Is Seidl's plan optimal for four electrons with a softened Coulomb repulsion?

On a continuous line, the unit cells from x = 0 to 7 have constant densities ρ = A 0.4, B 0.85, C 0.95, D 0.85, E 0.4, F 0.3, G 0.25. Pairs at distance d repel with w = 1/√(d² + 9). V is the least mean repulsion of any plan, a joint distribution of the 4 positions with density ρ.

Bounds on V are rounded outwards (lower ones down, upper ones up), and percentages come from the printed numbers. Numbers after “at least” are rounded down, and those after “within” up, as is the constant κ.

With ∫xρ = 11.9 and ∫x²ρ ≈ 46.43, the mean d² of a pair is at most (2/3)(46.43 − 141.61/4) ≈ 7.35, which would need a fixed centre of mass. As w is falling and convex in d², V ≥ 1.483.

The running totals of ρ are 0.4, 1.25, 2.2, 3.05, 3.45, 3.75, 4. Seidl's plan puts particles where they reach t, t + 1, t + 2 and t + 3, for t uniform in (0, 1), moving linearly through
t | positions | repulsion, at the unrounded positions
0 | 0, 1.71, 2.79, 3.94 | 1.628
0.05 | 0.13, 1.76, 2.84, 4 | 1.636
0.2 | 0.5, 1.94, 3, 4.38 | 1.637
0.25 | 0.63, 2, 3.06, 4.5 | 1.637
0.4 | 1, 2.16, 3.24, 4.88 | 1.636
0.45 | 1.06, 2.21, 3.29, 5 | 1.628
0.75 | 1.41, 2.53, 3.65, 6 | 1.555
1 | 1.71, 2.79, 3.94, 7 | 1.483
Integrating over t gives V ≤ 1.592623. The plan would be optimal if w were convex in d, but w is concave below d ≈ 2.12. The tangent at d = 3.82 stays under w down to 0, and using it on that stretch makes w convex and gives V ≥ 1.538025. The two differ because neighbours come within 1.06.

A plan on cell centres becomes a continuous one, with the same distances, when all particles slide together across their cells. This one gives V ≤ 1.5954:
probability | cells | d | repulsion, rounded
0.1 | ACCF | 2, 2, 5, 0, 3, 3 | 0.27735 + 0.27735 + 0.17150 + 0.33333 + 0.23570 + 0.23570 = 1.53093
0.05 | ACDD | 2, 3, 3, 1, 1, 0 | 0.27735 + 0.23570 + 0.23570 + 0.31623 + 0.31623 + 0.33333 = 1.71454
0.25 | ACDE | 2, 3, 4, 1, 2, 1 | 0.27735 + 0.23570 + 0.20000 + 0.31623 + 0.27735 + 0.31623 = 1.62286
0.15 | BBDE | 0, 2, 3, 2, 3, 1 | 0.33333 + 0.27735 + 0.23570 + 0.27735 + 0.23570 + 0.31623 = 1.67566
0.1 | BBDF | 0, 2, 4, 2, 4, 2 | 0.33333 + 0.27735 + 0.20000 + 0.27735 + 0.20000 + 0.27735 = 1.56538
0.1 | BCCF | 1, 1, 4, 0, 3, 3 | 0.31623 + 0.31623 + 0.20000 + 0.33333 + 0.23570 + 0.23570 = 1.63719
0.25 | BCDG | 1, 2, 5, 1, 4, 3 | 0.31623 + 0.27735 + 0.17150 + 0.31623 + 0.20000 + 0.23570 = 1.51701

For a lower bound, take any plan and round each coordinate up or down at random, independently and without bias, to a mesh of spacing h. That adds a variance of h²/6 on average, so if w″ ≤ κ the repulsion rises by at most κh²/6 for each pair, or κh² in all. Here w″ peaks at d² = 13.5, and κ = 0.0075 suffices. Whatever the plan, each cell's weight goes equally to its ends, giving node occupations m. So for any potential u on the nodes, the rounded plan costs at least the mesh bound, Σmu + min(repulsion − Σu), minimized over all their configurations. For h = 1, with an optimal u rounded:
x = 0, 1, 2, 3, 4, 5, 6, 7: m = 0.2, 0.625, 0.9, 0.9, 0.625, 0.35, 0.275, 0.125; u = 0.1227, 0.2329, 0.3219, 0.3402, 0.2986, 0.2041, 0.0938, 0
Rounded down, Σmu is 1.04984 and the minimum is 0.52358, with particles at 0, 2, 4 and 4.

Finer meshes, with upper bounds from sliding plans across cells of side h (the best of which stands for V in gap/V), give
h | nodes | mesh bound | κh², rounded up | V ≥ | V ≤ | gap/V | time
1 | 8 | 1.5734 | 0.0075 | 1.5659 | 1.5954 | 1.9% | 0.02 s
1/2 | 15 | 1.5811 | 0.0019 | 1.5792 | 1.5869 | 0.49% | 0.02 s
1/4 | 29 | 1.58355 | 0.00047 | 1.58308 | 1.58495 | 0.12% | 0.07 s
1/8 | 57 | 1.58415 | 0.00012 | 1.58403 | 1.58450 | 0.030% | 0.5 s
1/16 | 113 | 1.584295 | 0.000030 | 1.584265 | 1.584380 | 0.0073% | 6 s

In the finest mesh plan, particles can coincide, and the centre of mass has variance 0.084, against 0.25 in Seidl's. A particle's mean distance to its nearest neighbour, by its cell, is (uncertified)
cell | A | B | C | D | E | F | G
Seidl's plan | 1.44 | 1.11 | 1.09 | 1.11 | 1.44 | 2.03 | 2.71
mesh plan | 2.00 | 0.62 | 0.60 | 0.77 | 1.04 | 2.42 | 3.09

The best of these bounds are 1.584265 ≤ V ≤ 1.584380, so Seidl's plan is too high by at least 0.52%. Changing the range in w = 1/√(d² + s), and taking the better of the mesh h = 1/8 and the bounds from Seidl's plan:
s | V ≥ | V ≤ | Seidl's plan | which is
1 | 2.7301 | 2.7332 | 2.7332 | within 0.12%, but not proved optimal
4 | 2.0402 | 2.0414 | 2.0454 | too high by at least 0.19%
25 | 1.07434 | 1.07450 | 1.07996 | too high by at least 0.50%
81 | 0.64007 | 0.64012 | 0.64195 | too high by at least 0.28%